Interstitial ordering on the ABC-stacked triangular lattice, with V₁, V₂, V₄, W₁ and W₂

The infinite ABC-stacked triangular lattice consists of the integer points (x, y, z) with x − y ≡ z mod 3, with metric R² = x² + xy + y² + 4z². Each site has an occupation n = 0 or 1, and H = Σ V nᵢnⱼ + Σ W nᵢnⱼnₖ, counting each pair once, with couplings labelled by symmetry class. The particles model guest atoms in the galleries of a layered oxide, ignoring any lower symmetry of the host. W₁ acts on every image of the equilateral triangle (2,−1,0), (0,0,0), (1,1,0) (2 per site). W₂ acts on every image of the triangle (0,0,0), (1,1,0), (1,0,1) (6 per site).

class | R² | example | pairs per site
1 | 3 | (0,0,0) to (1,1,0) | 3
2 | 5 | (0,0,0) to (1,0,1) | 3
4 | 9 | (0,0,0) to (3,0,0) | 3

Bound the least energy per site E₀ at each filling θ from 0 to 1, for (V₁, V₂, V₄, W₁, W₂) = (20, 7, 3, 6, 3), (4, −4, 4, −1, 1), (3, 3, 1, 1, 1), (8, 3, 3, −3, 2) and (12, 4, −2, −3, −1).

With spatial averages θ = ⟨n⟩, P = ⟨nᵢnⱼ⟩ and T = ⟨nᵢnⱼnₖ⟩, the energy per site is E = 3V₁P₁ + 3V₂P₂ + 3V₄P₄ + 2W₁T₁ + 6W₂T₂. An inequality that holds in every state of a small cluster can be averaged over all the cluster's symmetry images. That makes it a linear constraint on these moments in any configuration, periodic or not. Below, a, b, c, … are the values on a cluster's sites, in order, and brackets give the classes of their pairs. Coexisting domains of two structures attain the chord between their points (θ, E). Kanamori's method proves a chord to be E₀ by writing E minus the chord as a sum of nonnegative terms.

For (20, 7, 3, 6, 3), E = 60P₁ + 21P₂ + 9P₄ + 12T₁ + 18T₂. A search of periodic cells suggests these structures, with moments (θ, P₁, P₂, P₄, T₁, T₂):
I: the empty lattice; (0, 0, 0, 0, 0, 0); E = 0
II: particles only at (0,0,0), with periods (2,0,−1), (2,−2,1), (0,2,1) (4-site cell); (1/4, 0, 0, 0, 0, 0); E = 0
III: particles only where y ≡ 0 mod 2 (2-site cell); (1/2, 1/6, 1/6, 1/6, 0, 0); E = 15
IV: vacancies only where y ≡ 0 mod 3 (3-site cell); (2/3, 1/3, 4/9, 2/3, 0, 2/9); E = 118/3
V: vacancies only at (0,0,0), with periods (2,0,−1), (2,−2,1), (0,2,1) (4-site cell); (3/4, 1/2, 1/2, 1/2, 1/4, 1/4); E = 105/2
VI: the full lattice; (1, 1, 1, 1, 1, 1); E = 120

Chord I–II is exact, as E = 60P₁ + 21P₂ + 9P₄ + 12T₁ + 18T₂ ≥ 0.
On the centred triangle a (0,0,0), b (3,0,0), c (1,1,0), d (0,3,0) [ac, bc, cd in class 1; ab, ad, bd in 4], the integer N = a+b+c+d has ⟨N⟩ = 4θ and ⟨N²⟩ = 4θ + 6P₁ + 6P₄, so (N−1)(N−2) ≥ 0 gives L₁ = 1 − 4θ + 3P₁ + 3P₄ ≥ 0.
On the tetrahedron a (2,−1,0), b (0,0,0), c (1,1,0), d (1,0,1) [ab, ac, bc in 1; ad, bd, cd in 2], N = a+b+c+d has ⟨N⟩ = 4θ and ⟨N²⟩ = 4θ + 6P₁ + 6P₂, so (N−1)(N−2) ≥ 0 gives L₂ = 1 − 4θ + 3P₁ + 3P₂ ≥ 0.
On the rhombus a (2,−1,0), b (0,0,0), c (3,0,0), d (1,1,0) [ab, ac, ad, bd, cd in 1; bc in 4], N = a+b+c+d has ⟨N⟩ = 4θ and ⟨N²⟩ = 4θ + 10P₁ + 2P₄, so (N−1)(N−2) ≥ 0 gives L₃ = 1 − 4θ + 5P₁ + P₄ ≥ 0.
Chord II–III is exact, as E − (60θ − 15) = (1/2)L₁ + 7L₂ + (15/2)L₃ + 12T₁ + 18T₂ ≥ 0.
On (0,0,0), (1,1,0), (1,0,1) [ab in 1; ac, bc in 2; abc in T₂], L₄ = ⟨(1−a)(1−b)(1−c)⟩ = 1 − 3θ + P₁ + 2P₂ − T₂ ≥ 0.
On (2,−1,0), (0,0,0), (1,1,0) [all pairs in class 1; abc in T₁], L₅ = ⟨(1−a)(1−b)(1−c)⟩ = 1 − 3θ + 3P₁ − T₁ ≥ 0.
On the sites of L₃, N = a+b+c+d has ⟨N⟩ = 4θ and ⟨N²⟩ = 4θ + 10P₁ + 2P₄, so (N−2)(N−3) ≥ 0 gives L₆ = 3 − 8θ + 5P₁ + P₄ ≥ 0.
On the tetrahedron a (2,−1,0), b (0,0,0), c (1,1,0), d (1,0,1) [ab, ac, bc in 1; ad, bd, cd in 2; abc in T₁; abd, acd, bcd in T₂], ⟨3abcd + a(1−b)(1−c)(1−d) + b(1−a)(1−c)(1−d) + c(1−a)(1−b)(1−d)⟩ = 3θ − 6P₁ − 3P₂ + 3T₁ + 6T₂, so L₇ = θ − 2P₁ − P₂ + T₁ + 2T₂ ≥ 0.
Chord III–IV is exact, as E − (146θ − 58) = 20L₄ + 11L₅ + 9L₆ + 19L₇ + 4T₁ ≥ 0.
On the sites of L₅, ⟨a(1−b)(1−c) + b(1−a)(1−c) + c(1−a)(1−b)⟩ = 3θ − 6P₁ + 3T₁, so L₈ = θ − 2P₁ + T₁ ≥ 0.
Chord IV–V is exact, as E − (158θ − 66) = 20L₄ + 19L₅ + 9L₆ + 19L₇ + 12L₈ ≥ 0.
On (0,0,0), (3,0,0) [in class 4], L₉ = ⟨(1−a)(1−b)⟩ = 1 − 2θ + P₄ ≥ 0.
On the sites of L₄, ⟨a(1−b)(1−c) + b(1−a)(1−c)⟩ = 2θ − 2P₁ − 2P₂ + 2T₂, so L₁₀ = θ − P₁ − P₂ + T₂ ≥ 0.
Chord V–VI is exact, as E − (270θ − 150) = 39L₄ + 102L₅ + 114L₈ + 9L₉ + 57L₁₀ ≥ 0.

So at chemical potential μ the ground state has θ = 1/4 for 0 < μ < 60, θ = 1/2 for 60 < μ < 146, θ = 2/3 for 146 < μ < 158 and θ = 3/4 for 158 < μ < 270. A linear program at fixed θ also bounds E₀, starting from the range that the one-site moment leaves each term alone (Fréchet's inequalities). The table gives its bound at the θ of II, III, IV and V as larger clusters are admitted, and the worst gap there, relative to the 45/4 by which III beats a random arrangement with the same θ, which has E = 105/4.

θ | 1/4 | 1/2 | 2/3 | 3/4 | gap
each term alone (Fréchet) | 0 | 0 | 30 | 105/2 | 133%
plus L on ≤ 3 sites | 0 | 27/2 | 30 | 105/2 | 83%
plus L on ≤ 4 sites | 0 | 15 | 118/3 | 105/2 | 0

For (4, −4, 4, −1, 1), E = 12P₁ − 12P₂ + 12P₄ − 2T₁ + 6T₂. The candidates are:
I: θ = 0, E = 0
VII: particles only at (0,0,0), with periods (1,0,1), (3,−2,−1), (1,2,−1) (4-site cell); (1/4, 0, 1/12, 0, 0, 0); E = −1
VIII: particles only where x + 2y − z ≡ 0 mod 9 (3-site cell); (1/3, 1/9, 2/9, 0, 0, 1/9); E = −2/3
IX: particles only where x + z ≡ 0 mod 2 (2-site cell); (1/2, 1/6, 1/3, 1/6, 0, 1/6); E = 1
X: vacancies only where x + 2y − z ≡ 0 mod 9 (3-site cell); (2/3, 4/9, 5/9, 1/3, 1/3, 4/9); E = 14/3
V: θ = 3/4, E = 7
VI: θ = 1, E = 16

On (0,0,0), (1,1,0), (1,0,1) [ab in class 1; abc in T₂], L₁₁ = ⟨ab(1−c)⟩ = P₁ − T₂ ≥ 0.
On the sites of L₇, ⟨ab(1−c)(1−d) + ac(1−b)(1−d) + bc(1−a)(1−d) + 3d(1−a)(1−b)(1−c)⟩ = 3θ + 3P₁ − 9P₂ − 3T₁ + 6T₂, so L₁₂ = θ + P₁ − 3P₂ − T₁ + 2T₂ ≥ 0.
Chord I–VII is exact, as E + 4θ = 2L₁₁ + 4L₁₂ + 6P₁ + 12P₄ + 2T₁ ≥ 0.
Chord VII–VIII is exact, as E − (4θ − 2) = 2L₁ + 2L₁₁ + 4L₁₂ + 6P₄ + 2T₁ ≥ 0.
On (0,0,0), (3,0,0), (0,3,0) [all pairs in class 4], (a+b+c−1)(a+b+c−2) ≥ 0 gives L₁₃ = 1 − 3θ + 3P₄ ≥ 0.
Chord VIII–IX is exact, as E − (10θ − 4) = 2L₁ + 2L₁₁ + 4L₁₂ + 2L₁₃ + 2T₁ ≥ 0.
On (0,0,0), (1,1,0), (1,0,1) [ac, bc in class 2; abc in T₂], L₁₄ = ⟨c(1−a)(1−b)⟩ = θ − 2P₂ + T₂ ≥ 0.
On the sites of L₁, N = a+b+c+d has ⟨N⟩ = 4θ and ⟨N²⟩ = 4θ + 6P₁ + 6P₄, so (N−2)(N−3) ≥ 0 gives L₁₅ = 3 − 8θ + 3P₁ + 3P₄ ≥ 0.
Chord IX–X is exact, as E − (22θ − 10) = 2L₅ + 2L₁₃ + 6L₁₄ + 2L₁₅ ≥ 0.
Chord X–V is exact, as E − (28θ − 14) = 2L₅ + 6L₉ + 6L₁₄ + 2L₁₅ ≥ 0.
Chord V–VI is exact, as E − (36θ − 20) = 8L₅ + 6L₈ + 12L₉ + 6L₁₄ ≥ 0.
So θ = 1/4 for −4 < μ < 4, θ = 1/3 for 4 < μ < 10, θ = 1/2 for 10 < μ < 22, θ = 2/3 for 22 < μ < 28 and θ = 3/4 for 28 < μ < 36. At θ = 1/2 the linear program's bound, with Fréchet's inequalities always kept, drops from 1 to 1/2 without L₁₃. No other single L matters there.

For (3, 3, 1, 1, 1), E = 9P₁ + 9P₂ + 3P₄ + 2T₁ + 6T₂. The candidates are:
I: θ = 0, E = 0
II: θ = 1/4, E = 0
XI: particles only where 4x + 2y − z ≡ 0 mod 9 (3-site cell); (1/3, 1/9, 0, 0, 0, 0); E = 1
III: θ = 1/2, E = 7/2
XII: vacancies only where 4x + 2y − z ≡ 0 mod 9 (3-site cell); (2/3, 4/9, 1/3, 1/3, 1/3, 1/9); E = 28/3
V: θ = 3/4, E = 25/2
VI: θ = 1, E = 29

Chord I–II is exact, as E = 9P₁ + 9P₂ + 3P₄ + 2T₁ + 6T₂ ≥ 0.
Chord II–XI is exact, as E − (12θ − 3) = L₁ + 2L₂ + 3P₂ + 2T₁ + 6T₂ ≥ 0.
Chord XI–III is exact, as E − (15θ − 4) = 3L₂ + L₁₃ + 2T₁ + 6T₂ ≥ 0.
Chord III–XII is exact, as E − (35θ − 14) = 8L₄ + 5L₅ + 7L₇ + L₁₃ ≥ 0.
Chord XII–V is exact, as E − (38θ − 16) = 12L₄ + L₅ + 6L₇ + 3L₁₂ + L₁₅ ≥ 0.
Chord V–VI is exact, as E − (66θ − 37) = 34L₄ + 21L₈ + 3L₉ + 2L₁₀ + 19L₁₂ ≥ 0.
So θ = 1/4 for 0 < μ < 12, θ = 1/3 for 12 < μ < 15, θ = 1/2 for 15 < μ < 35, θ = 2/3 for 35 < μ < 38 and θ = 3/4 for 38 < μ < 66.

For (8, 3, 3, −3, 2), E = 24P₁ + 9P₂ + 9P₄ − 6T₁ + 12T₂. The candidates are:
I: θ = 0, E = 0
II: θ = 1/4, E = 0
III: θ = 1/2, E = 7
XII: θ = 2/3, E = 16
V: θ = 3/4, E = 45/2
VI: θ = 1, E = 48

On the sites of L₅, ⟨ab(1−c) + ac(1−b) + bc(1−a)⟩ = 3P₁ − 3T₁, so L₁₆ = P₁ − T₁ ≥ 0.
Chord I–II is exact, as E = 6L₁₆ + 18P₁ + 9P₂ + 9P₄ + 12T₂ ≥ 0.
On the sites of L₇, ⟨abd(1−c) + acd(1−b) + bcd(1−a) + 3(1−a)(1−b)(1−c)(1−d)⟩ = 3 − 12θ + 9P₁ + 9P₂ − 3T₁ − 6T₂, so L₁₇ = 1 − 4θ + 3P₁ + 3P₂ − T₁ − 2T₂ ≥ 0.
On the rhombus a (2,−1,0), b (0,0,0), c (3,0,0), d (1,1,0) [ab, ac, ad, bd, cd in 1; bc in 4; abd, acd in T₁], L₁₈ = ⟨abc + bcd(1−a) + (1−a)(1−b)(1−c)(1−d)⟩ = 1 − 4θ + 5P₁ + P₄ − 2T₁ ≥ 0.
Chord II–III is exact, as E − (28θ − 7) = (5/2)L₁ + 3L₁₇ + (3/2)L₁₈ + 18T₂ ≥ 0.
On the centred hexagon a (2,−1,0), b (0,0,0), c (3,0,0), d (1,1,0), e (−1,2,0), f (2,2,0), g (0,3,0), add these lines, whose means follow the arrows:
  −3(a + b + c + e + f + g) − 4d → −22θ
  2(ab + ac + ad + bd + be + cd + cf + de + df + dg + eg + fg) → 24P₁
  ae + af + bc + bg + cg + ef → 6P₄
  −2(abd + acd + bde + cdf + deg + dfg) → −12T₁
Over 2⁷ states the least sum is −6, so L₁₉ = 3 − 11θ + 12P₁ + 3P₄ − 6T₁ ≥ 0.
Chord III–XII is exact, as E − (54θ − 20) = 10L₄ + 2L₅ + 11L₇ + (1/2)L₁₃ + (5/2)L₁₉ ≥ 0.
Chord XII–V is exact, as E − (78θ − 36) = 15L₄ + 12L₅ + 6L₇ + 9L₉ + 15L₁₀ ≥ 0.
Chord V–VI is exact, as E − (102θ − 54) = 21L₄ + 24L₅ + 18L₈ + 9L₉ + 33L₁₀ ≥ 0.
So θ = 1/4 for 0 < μ < 28, θ = 1/2 for 28 < μ < 54, θ = 2/3 for 54 < μ < 78 and θ = 3/4 for 78 < μ < 102. At θ = 2/3 the linear program's bound drops from 16 to 31/2 without L₇. No other single L matters there.

For (12, 4, −2, −3, −1), E = 36P₁ + 12P₂ − 6P₄ − 6T₁ − 6T₂. The candidates are:
I: θ = 0, E = 0
XIII: particles only where 2x + z ≡ 0 mod 6 (6-site cell); (1/6, 0, 0, 1/6, 0, 0); E = −1
XIV: particles only where y ≡ 0 mod 3 (3-site cell); (1/3, 0, 1/9, 1/3, 0, 0); E = −2/3
XV: particles only where 2x + z ≡ 0, 1, 2 mod 6 (6-site cell); (1/2, 1/6, 2/9, 1/2, 0, 1/18); E = 16/3
IV: θ = 2/3, E = 12
VI: θ = 1, E = 30

On the sites of L₉, L₂₀ = ⟨b(1−a)⟩ = θ − P₄ ≥ 0.
Chord I–XIII is exact, as E + 6θ = 6L₁₁ + 6L₁₆ + 6L₂₀ + 24P₁ + 12P₂ ≥ 0.
On a (0,0,0), b (1,1,0), c (−1,2,0), d (0,3,0), e (1,0,1), f (−1,1,1), g (0,2,1), add:
  2a − (b + c + e + f + g) → −3θ
  bc + bd + cd + ef + eg + fg → 6P₁
  3dg + ae + af + be + bg + cf + cg → 9P₂
  −3ad → −3P₄
  bf + ce − 2ag → 0, in a further class 3, with R² = 8
  −(bcd + efg) → −2T₁
  −(abe + acf + aef + bdg + beg + cdg + cfg) → −7T₂
Over 2⁷ states the least sum is −1, so L₂₁ = 1 − 3θ + 6P₁ + 9P₂ − 3P₄ − 2T₁ − 7T₂ ≥ 0.
Chord XIII–XIV is exact, as E − (2θ − 4/3) = (10/3)L₁₆ + 2L₂₀ + (4/3)L₂₁ + (74/3)P₁ + (10/3)T₂ ≥ 0.
On the tetrahedron a (2,−1,0), b (0,0,0), c (1,1,0), d (1,0,1) [ab, ac, bc in 1; ad, bd, cd in 2; abd, acd, bcd in T₂], L₂₂ = ⟨abc(1−d) + (1−a)(1−b)(1−c)(1−d)⟩ = 1 − 4θ + 3P₁ + 3P₂ − 3T₂ ≥ 0.
On the sites of L₂₁, add:
  a − 2(b + c + e + f + g) → −9θ
  ab + ac + bc + ef + eg + fg → 6P₁
  3dg + ae + af + be + bg + cf + cg → 9P₂
  −3ad → −3P₄
  bf + ce − 2ag → 0, in class 3
Over 2⁷ states the least sum is −3, so L₂₃ = 1 − 3θ + 2P₁ + 3P₂ − P₄ ≥ 0.
Chord XIV–XV is exact, as E − (36θ − 38/3) = (26/3)L₅ + 4L₂₀ + 2L₂₂ + 2L₂₃ + (8/3)T₁ ≥ 0.
On the sites of L₂₁, add:
  −3(b + c + e + f + g) → −15θ
  ab + ac + bc + ef + eg + fg → 6P₁
  3dg + ae + af + be + bg + cf + cg → 9P₂
  −3ad → −3P₄
  bf + ce − 2ag → 0, in class 3
Over 2⁷ states the least sum is −6, so L₂₄ = 2 − 5θ + 2P₁ + 3P₂ − P₄ ≥ 0.
Chord XV–IV is exact, as E − (40θ − 44/3) = (26/3)L₅ + 4L₂₀ + 2L₂₂ + 2L₂₄ + (8/3)T₁ ≥ 0.
Chord IV–VI is exact, as E − (54θ − 24) = 6L₄ + 18L₅ + 12L₈ + 6L₂₀ ≥ 0.
So θ = 1/6 for −6 < μ < 2, θ = 1/3 for 2 < μ < 36, θ = 1/2 for 36 < μ < 40 and θ = 2/3 for 40 < μ < 54.

The searches whose results were kept took 0.8 s, with candidate clusters and inequalities already listed.